Two qubits with Heisenberg exchange, and two modes with transverse and anisotropic coupling

With Pauli matrices X, Y, Z and untruncated oscillators a and b, in units of a's quantum,
H = Z₁ + Z₂ − 0.25(X₁X₂ + Y₁Y₂ + Z₁Z₂) + a†a + 2b†b + 0.5X₂(a + a†) + [(0.3(X₁ + X₂) − 0.15i(Y₁ + Y₂))b† + h.c.].
Bound the ground energy E from below, by sums of squares and by constraints on the ground state's moments.

Bounds are rounded outwards (lower ones down, upper ones up). Gaps and percentages come from the printed numbers, unless stated otherwise.

H is real and commutes with Z₁Z₂(−1)^(a†a + b†b). A Ritz state with up to 6 quanta gives E ≤ −2.34281494, which is S ≈ 0.0928 below the uncoupled level at −2.250. Dropping the squares A†A with A = 0.5X₂ + a and 2A†A with A = 0.15(X₁ + X₂) − 0.075i(Y₁ + Y₂) + b leaves −0.3625 + 0.955(Z₁ + Z₂) − 0.34X₁X₂ − 0.2725Y₁Y₂ − 0.25Z₁Z₂, so E ≥ −2.5237, a gap of 1.9 S.

Any other squares A†A may be dropped too, if what remains acts on the qubits alone. Letting A combine a, a†, b, b† and qubit operators of the same symmetry gives −2.3463, closing 98% of that gap. Further terms in A, the best pair first, with the runners-up in brackets:
Z₂a and Z₂a†: −2.34312, 99.8% closed (in their place, the pair with Z₁Z₂a would reach about −2.34324 and that with Y₁Y₂a −2.34498).

Pruned and rounded, such a certificate is H = R + Σ Qᵢⱼvᵢ†vⱼ, with Q positive semidefinite and given by its lower triangle:
v = (X₁, iY₁, X₂, iY₂, a, a†, b, b†),
Q = [0.407; −0.389, 0.379; −0.067, 0.071, 0.688; 0.069, −0.067, −0.61, 0.568; 0.011, 0.007, 0.331, −0.167, 0.945; −0.011, 0.007, 0.169, −0.167, 0, 0.055; 0.273, −0.179, 0.269, −0.184, −0.013, 0.013, 1.993; 0.027, −0.029, 0.031, −0.034, −0.013, 0.013, 0, 0.007].
Expanding reproduces H's terms with oscillators, for example:
X₂a: 0.331 + 0.169 = 0.5
X₁b: 0.273 + 0.027 = 0.3
iY₁b: 0.179 − 0.029 = 0.15
X₂b: 0.269 + 0.031 = 0.3
iY₂b: 0.184 − 0.034 = 0.15
a†a: 0.945 + 0.055 = 1
b†b: 1.993 + 0.007 = 2
X₁a: 0.011 − 0.011 = 0
iY₁a: −0.007 + 0.007 = 0
iY₂a: 0.167 − 0.167 = 0
What remains is R = −2.104 + 0.222Z₁ − 0.22Z₂ − 0.116(X₁X₂ + Y₁Y₂) − 0.25Z₁Z₂, whose lowest eigenvalue gives E ≥ −2.356. This short version closes 93% of the first gap.

Allowing every A that is linear in the oscillators is the same as minimizing ⟨H⟩ over moments of degree 2 with all ⟨A†A⟩ ≥ 0, and gives −2.342886. An eigenstate also has ⟨[H, O]⟩ = 0, which that optimum violates. Of the most violated cases, these four gain most, with shares from unrounded bounds:
[H, X₁Z₂a] = −0.5iX₁Y₂ − 0.5i(Y₁a − Y₂a) − X₁Z₂a + 2iY₁Z₂a − i(X₁Y₂a² + X₁Y₂a†a) − 0.3(X₁X₂ab − X₁X₂b†a − Z₁Z₂ab + Z₁Z₂b†a) − 0.6i(X₁Y₂ab + X₁Y₂b†a) has the mean −0.0045. Imposed alone, it closes 7.7% of what is left.
[H, X₁a] = −0.5X₁X₂ − X₁a + 2iY₁a − 0.5i(Y₁Z₂a − Z₁Y₂a) + 0.3(Z₁ab − Z₁b†a) has the mean −0.0040. Imposed alone, it closes 7.0% of what is left.
[H, iY₁a] = −0.5iY₁X₂ + 2X₁a − iY₁a − 0.5(X₁Z₂a − Z₁X₂a) − 0.6(Z₁ab + Z₁b†a) has the mean 0.0045. Imposed alone, it closes 6.8% of what is left.
[H, iY₁Z₂a] = 0.5Y₁Y₂ − 0.5(X₁a − X₂a) + 2X₁Z₂a − iY₁Z₂a + Y₁Y₂a² + Y₁Y₂a†a − 0.3i(Y₁X₂ab − Y₁X₂b†a) + 0.6(Y₁Y₂ab + Y₁Y₂b†a − Z₁Z₂ab − Z₁Z₂b†a) has the mean 0.0040. Imposed alone, it closes 4.3% of what is left.
A ground state has ⟨O†[H, O]⟩ ≥ 0 as well, since O cannot lower its energy. The cases that limit the fourth moments are
O = a²: ⟨X₂a†²a + 2a†²a²⟩ ≤ 0.
O = ab: ⟨0.3(X₁a†b†a + X₂a†b†a) − 0.15i(Y₁a†b†a + Y₂a†b†a) + 0.5X₂a†b†b + 3a†b†ab⟩ ≤ 0.
O = b²: ⟨0.6(X₁b†²b + X₂b†²b) − 0.3i(Y₁b†²b + Y₂b†²b) + 4b†²b²⟩ ≤ 0.

In the table O runs over the products whose commutator fits the degree, and ⟨Oᵢ†[H, Oⱼ]⟩ is a positive matrix.
constraints | moments | lower bound | gap/S | time
degree 2: squares | 65 | −2.342886 | 7.7e-4 | 20 ms
and [H, O] | 65 | −2.342833 | 1.9e-4 | 20 ms
and O†[H, O] | 65 | −2.342828 | 1.4e-4 | 50 ms
degree 4: squares alone | 291 | −2.342886 | 7.7e-4 | 0.2 s
and O†[H, O] for O = a², ab, b² | 291 | −2.34281516 | 2.4e-6 | 0.2 s
and [H, O] | 291 | −2.34281499 | 5.4e-7 | 0.3 s
and O†[H, O] | 291 | −2.34281497* | 3.2e-7 | 0.5 s
*Proved, but the solver was too inaccurate to tell whether these constraints give more.
Squares of degree 4 alone gain nothing, as their quartic terms cannot cancel. The solver's residuals are bounded with the ground state's ‖aᵏψ‖ ≤ 0.5ᵏ and ‖bᵏψ‖ ≤ 0.45ᵏ, which follow from taking those powers for O. Maximizing ⟨H⟩ under the last row's constraints gives E ≤ −2.3428149 with no trial state.

With ⟨H⟩ held below the Ritz bound, the sixth row encloses these moments of the equal mixture of ground states:
moment | first row's optimum (uncertified) | proved
⟨Z₁⟩ | −0.994 | [−0.9944, −0.9943]
⟨Z₂⟩ | −0.946 | [−0.9461, −0.9460]
⟨X₁X₂⟩ | 0.039 | [0.0393, 0.0394]
⟨Y₁Y₂⟩ | −0.014 | [−0.0136, −0.0135]
⟨Z₁Z₂⟩ | 0.941 | [0.9414, 0.9415]
⟨X₂a⟩ | −0.172 | [−0.1711, −0.1710]
⟨X₁b⟩ | −0.044 | [−0.0444, −0.0443]
⟨iY₁b⟩ | 0.039 | [0.0394, 0.0395]
⟨X₂b⟩ | −0.051 | [−0.0510, −0.0509]